The magnetization curve of the spin-(½, 3/2, ½) Heisenberg three-leg ladder

Each cell n ∈ ℤ has spins aₙ, bₙ and cₙ of lengths ½, 3/2 and ½ (ħ = 1), and

H = H₀ − h Sᶻ_total, with H₀ = Σₙ [−aₙ·aₙ₊₁ − bₙ·bₙ₊₁ − cₙ·cₙ₊₁ + 0.5 (aₙ·bₙ + bₙ·cₙ)].

Bound M, the ground state's Sᶻ per cell, for h ≥ 0.

Bounds on energies, M and h are rounded outwards (lower ones down, upper ones up). Widths come from the printed bounds.

Let e(h) be the ground-state energy per cell. At h = 0.5, the translates of

K = −a₁·a₂ − b₁·b₂ − c₁·c₂ + 0.25 a₁·b₁ + 0.25 a₂·b₂ + 0.25 b₁·c₁ + 0.25 b₂·c₂ − 0.25 aᶻ₁ − 0.25 aᶻ₂ − 0.25 bᶻ₁ − 0.25 bᶻ₂ − 0.25 cᶻ₁ − 0.25 cᶻ₂

add up to H. The lowest sectors of K begin at −3.778 for total Sᶻ = 0 (52 states), −4.0285 for 1 (46), −4.019 for 2 (32) and −3.883 for 3 (17). So e(0.5) ≥ −4.029.

Below, L ≤ e comes in the same way from clusters of up to nine spins, with optimized weights. These are separate certificates, which are not printed, and L(0.5) = −3.983 improves on the bound from K. A matrix-product state with ⟨H₀⟩ ≤ ε and magnetization m (both rounded safely) gives e ≤ U = ε − hm, rounded up. Reversing all spins shows that M ≥ 0 for h > 0. A ground state at h is a trial state at h′, so (h′ − h)M ≤ U(h) − L(h′), and the best h′ on each side gives the last column. A cluster certificate proves M = 2.5 for h > 1.251.

h | ε | m | U | L | proved M
0 | −3.6447 | 0.5 | −3.6447 | −3.714 | within ±0.67
0.1 | −3.6447 | 0.5 | −3.6947 | −3.762 | 0 to 0.73
0.2 | −3.6447 | 0.5 | −3.7447 | −3.812 | 0.15 to 0.80
0.3 | −3.6447 | 0.5 | −3.7947 | −3.862 | 0.26 to 0.91
0.4 | −3.5934 | 0.6406 | −3.8496 | −3.912 | 0.33 to 1.09
0.5 | −3.508 | 0.8304 | −3.9232 | −3.983 | 0.41 to 1.26
0.6 | −3.4017 | 1.0235 | −4.0158 | −4.067 | 0.51 to 1.43
0.7 | −3.2731 | 1.2213 | −4.128 | −4.178 | 0.72 to 1.61
0.8 | −3.1206 | 1.4247 | −4.2603 | −4.3 | 0.96 to 1.79
0.9 | −2.9419 | 1.6348 | −4.4132 | −4.45 | 1.17 to 1.94
1 | −2.7348 | 1.8527 | −4.5875 | −4.618 | 1.43 to 2.14
1.1 | −2.493 | 2.0829 | −4.7841 | −4.801 | 1.67 to 2.33
1.2 | −2.2053 | 2.3328 | −5.0046 | −5.017 | 2.03 to 2.46
1.3 | −2 | 2.5 | −5.25 | −5.25 | 2.5

The trial states stay at m ≈ 1/2 (1/5 of saturation) from h = 0 to 0.3, but with U − L up to 0.0693 there, M is held only loosely. The trial state at h = 0 has, averaged over n, ⟨aᶻₙ⟩ = −0.423, ⟨bᶻₙ⟩ = 1.347, ⟨cᶻₙ⟩ = −0.423, ⟨aₙ·aₙ₊₁⟩ = 0.241, ⟨bₙ·bₙ₊₁⟩ = 2.197, ⟨cₙ·cₙ₊₁⟩ = 0.241, ⟨aₙ·bₙ⟩ = −0.966 and ⟨bₙ·cₙ⟩ = −0.966.

At h = 0.2, the rows 0 and 0.5 give (−3.714 + 3.7447)/0.2 ≤ M ≤ (−3.7447 + 3.983)/0.3. That interval depends on the cluster (a run of sites in the order a₁, b₁, c₁, a₂, …) as follows.

best of up to three clusters of each length, by the sum of both L | L(0) | L(0.5) | M(0.2) | width, as a part of saturation | time
a₁…c₂ | −3.779 | −4.029 | 0 to 0.95 | 38% | 0.07 s
b₁…b₃ | −3.721 | −4.026 | 0.11 to 0.94 | 33% | 0.6 s
a₁…b₃ | −3.717 | −3.995 | 0.13 to 0.84 | 28% | 2 s
first table (up to 9 spins) | −3.714 | −3.983 | 0.15 to 0.80 | 26% | 4 s

The rounded table can't prove an exactly flat plateau, but it limits how wide one can be. A state of magnetization M has ⟨H₀⟩ ≥ L + hM for every row of the first table. To be a ground state it must lie at or below every trial energy, which is possible only between the fields listed here for chosen values of M.

M | ⟨H₀⟩ ≥ | lowest h | highest h
1/2 | −3.712 | 0 | (−3.4017 + 3.712)/(1.0235 − 0.5) ≤ 0.60
3/2 | −3.1 | (−3.1 + 3.4017)/(1.5 − 1.0235) ≥ 0.63 | (−2.7348 + 3.1)/(1.8527 − 1.5) ≤ 1.04